75 electrons in a three-dimensional parabolic dot

N = 75 electrons have H = Σ½(pᵢ² + rᵢ²) + ΣV(rᵢⱼ) on ℝ³, in oscillator units, with V = 2/r for each of 2775 pair distances r. This is Hooke's atom with ω = 1/4 in atomic units. E is the ground-state energy.

Bounds are rounded outwards (lower ones down, upper ones up). Gaps come from the printed numbers.

Filling shells gives 2 × 1.5 + 6 × 2.5 + 12 × 3.5 + 20 × 4.5 + 30 × 5.5 + 5 × 6.5 = 347.5 for V = 0, of which 346 is internal. Keeping fractions x of the internal kinetic energy and y of the trap leaves 346√(xy).

Tangent: convexity in r² gives 1/r ≥ 3/(2 × 5.5) − r²/(2 × 5.5³). Over 2775 pairs that uses 75 × 2/5.5³ = 0.90158 of the trap, so E ≥ 1.5 + 346√0.09842 + 8325/5.5, at least 1623.68.

Pairs: give them 0.4 of the kinetic energy and 0.94 of the trap, as 0.8p²/75 + 0.94r²/150 + 2/r each. Its levels are certified to be at least 0.5673 if even and 0.5680 if odd, and the Young diagram [2³⁷,1] allows the most even pairs, (2775 − 1332)/2 = 721.5. So E ≥ 1.5 + 346√(0.6 × 0.06) + 721.5 × 0.5673 + 2053.5 × 0.5680 ≥ 1642.84. Giving them everything, as Hall and Post do, yields 1636.82.

Onsager: centre a countercharge 75 on the centre of mass, ρ = 0, filling a ball of radius 5.45. Its potential is at least 112.5(1 − ρ²/89.1075)/5.45, and its self-energy is 3375/5.45. Spreading each electron in a ball of radius 5.45/∛75 costs at most 0.9∛75/5.45. As field energy is positive, ΣV + 0.92662 × ½Σρᵢ² ≥ 2 × (928.899 − 52.231) up to rounding, so E ≥ 1.5 + 346√0.07338 + 1753.336, at least 1848.56.

From above, average the C(42, 5) determinants of least quanta at internal frequency Ω. By relative quanta q, with 1/r in units of √(Ω/2π):
q | pairs | ⟨1/r⟩ | product
0 | 116.497 | 2 | 232.994
1 | 622.330 | 4/3 | 829.773
2 | 257.126 | 7/6 | 299.980
3 | 767.418 | 1 | 767.418
4 | 220.550 | 11/12 | 202.171
5 | 491.727 | 5/6 | 409.773
6 | 105.120 | 25/32 | 82.125
7 | 162.731 | 35/48 | 118.658
8 | 20.701 | 133/192 | 14.340
9 | 10.611 | 21/32 | 6.963
10 | 0.189 | 161/256 | 0.119
The sum is 2964.314, so the energy is 1.5 + 173(Ω + 1/Ω) + 2365.180√Ω, and Ω = 0.26 gives E ≤ 1917.88.

Relative to the shift 1917.88 − 347.5, the gaps are 19% for the tangent, 18% for pairs and 4.4% for Onsager, so 1848.56 ≤ E ≤ 1917.88.

For other N:
N | free | tangent point | tangent bound | radius | Onsager | Ω | upper
37 | 136.5 | 4.45 | 504.53 | 4.4 | 560.02 | 0.33 | 590.14
74 | 341 | 5.45 | 1587.69 | 5.45 | 1806.88 | 0.27 | 1875.19
76 | 354 | 5.5 | 1659.65 | 5.5 | 1890.08 | 0.26 | 1960.87
150 | 873 | 6.85 | 5120.63 | 6.8 | 5933.12 | 0.21 | 6091.04